Bound states of a tree with seven attractive vertices and one lead

The wires are EF, EH of length 1; AC, CE of length 2; AB, BD, DG of length 3. A half-infinite lead starts at H. A continuous ψ has the energy ∫ψ′² + Σαψ(vertex)², with α = −1 at A, B, C, D, E, F and H; α = 0 at G. Count the levels λ = −κ² below the continuum, and bound them.

Bounds on λ and κ are rounded outwards (lower ones down, upper ones up), and for the supersolution κ coth κℓ is rounded down and κ/sinh κℓ up. Percentages and factors come from the printed bounds, and are rounded up.

For given vertex values, named after the vertices, the least energy is approached with ψ linear on the wires and nearly constant on the leads:

−A²/6 − B²/3 − D²/3 + 3E²/2 + G²/3 − 2AB/3 − AC − 2BD/3 − CE − 2DG/3 − 2EF − 2EH
= (1/3)(G − D)² − (2/3)(D + B/2)² − (1/6)(B + 2A)² + (1/2)(A − C)² − (1/2)(C + E)² + 2(E − F/2 − H/2)² − (1/2)(F + H)².

With four negative squares, there are exactly four negative levels. Only seven squares appear, so there is also a bounded solution at exactly zero energy.

Cutting every wire at its midpoint lowers all levels, and forcing ψ = 0 at a vertex's neighbours raises the lowest. Either way, each attractive vertex is left at the centre of a star, whose κ solves one equation.

vertex | cut star | pinned star
A | κ[tanh(κ) + tanh(3κ/2)] = 1, κ ≤ 0.714 | κ[coth(2κ) + coth(3κ)] = 1, κ ≥ 0.323
B, D | κ[2 tanh(3κ/2)] = 1, κ ≤ 0.661 | κ[2 coth(3κ)] = 1, κ ≥ 0.429
C | κ[2 tanh(κ)] = 1, κ ≤ 0.772 | unbound: Σ1/ℓ = 1 ≥ 1
E | κ[2 tanh(κ/2) + tanh(κ)] = 1, κ ≤ 0.745 | unbound: Σ1/ℓ = 5/2 ≥ 1
F | κ[tanh(κ/2)] = 1, κ ≤ 1.544 | unbound: Σ1/ℓ = 1 ≥ 1
H | κ[1 + tanh(κ/2)] = 1, κ ≤ 0.739 | unbound: Σ1/ℓ = 1 ≥ 1

So −2.39 ≤ λ₁ ≤ −0.184.

For given vertex values, the least energy plus κ²∫ψ² is a quadratic form. Its matrix Q has the diagonal α + κ×(leads) + Σκ coth κℓ and the off-diagonals −κ/sinh κℓ. At κ = 1.04, (κ coth κℓ, κ/sinh κℓ) is (1.336, 0.841) for ℓ = 1; (1.072, 0.264) for ℓ = 2; (1.044, 0.093) for ℓ = 3. Rounded down and applied to (2, 1, 6, 1, 21, 53, 1, 13), Q gives

A: 1.116×2 − 0.093×1 − 0.264×6 = 0.555
B: 1.088×1 − 0.093×(2 + 1) = 0.809
C: 1.144×6 − 0.264×(2 + 21) = 0.792
D: 1.088×1 − 0.093×(1 + 1) = 0.902
E: 2.744×21 − 0.264×6 − 0.841×(53 + 13) = 0.534
F: 0.336×53 − 0.841×21 = 0.147
G: 1.044×1 − 0.093×1 = 0.951
H: 1.376×13 − 0.841×21 = 0.227

Such a positive vector with no negative row (a supersolution) makes Q positive semidefinite, so λ₁ ≥ −1.0816. In general Q has one negative pivot for each level below −κ². Take the pivots from A to H.

At κ = 1.032 they are 1.10, 1.06, 1.07, 1.06, 2.66, 0.066, 1.03, 0.018, and at 1.031 the negative one is H's −0.0039, so −1.0651 ≤ λ₁ ≤ −1.0629.
At κ = 0.649 they are 0.430, 0.269, 0.060, −0.016, 35.9, 0.112, 0.156, 0.231, and at 0.648 the negative ones are D's −0.051 and G's −0.033, so −0.4213 ≤ λ₂ ≤ −0.4199.
At κ = 0.549 they are 0.278, 0.0089, −12.2, 0.076, 0.927, −0.878, 0.034, 0.518, and at 0.548 the negative ones are C's −19, F's −0.94 and H's −0.28, so −0.3015 ≤ λ₃ ≤ −0.3003.
At κ = 0.232 they are −0.079, 0.969, −0.625, 0.243, 1.07, −0.901, 0.0015, 0.192, and at 0.231 the negative ones are A's −0.080, C's −0.63, F's −0.91 and G's −0.0039, so −0.05383 ≤ λ₄ ≤ −0.05336.

Against those upper bounds, κ² of the deepest cut stars overstates the binding energies by at most a factor of 2.3, 42%, 85% and a factor of 11, and the supersolution, with κ set just above the numerical ground state's, overstates the first by at most 1.8%.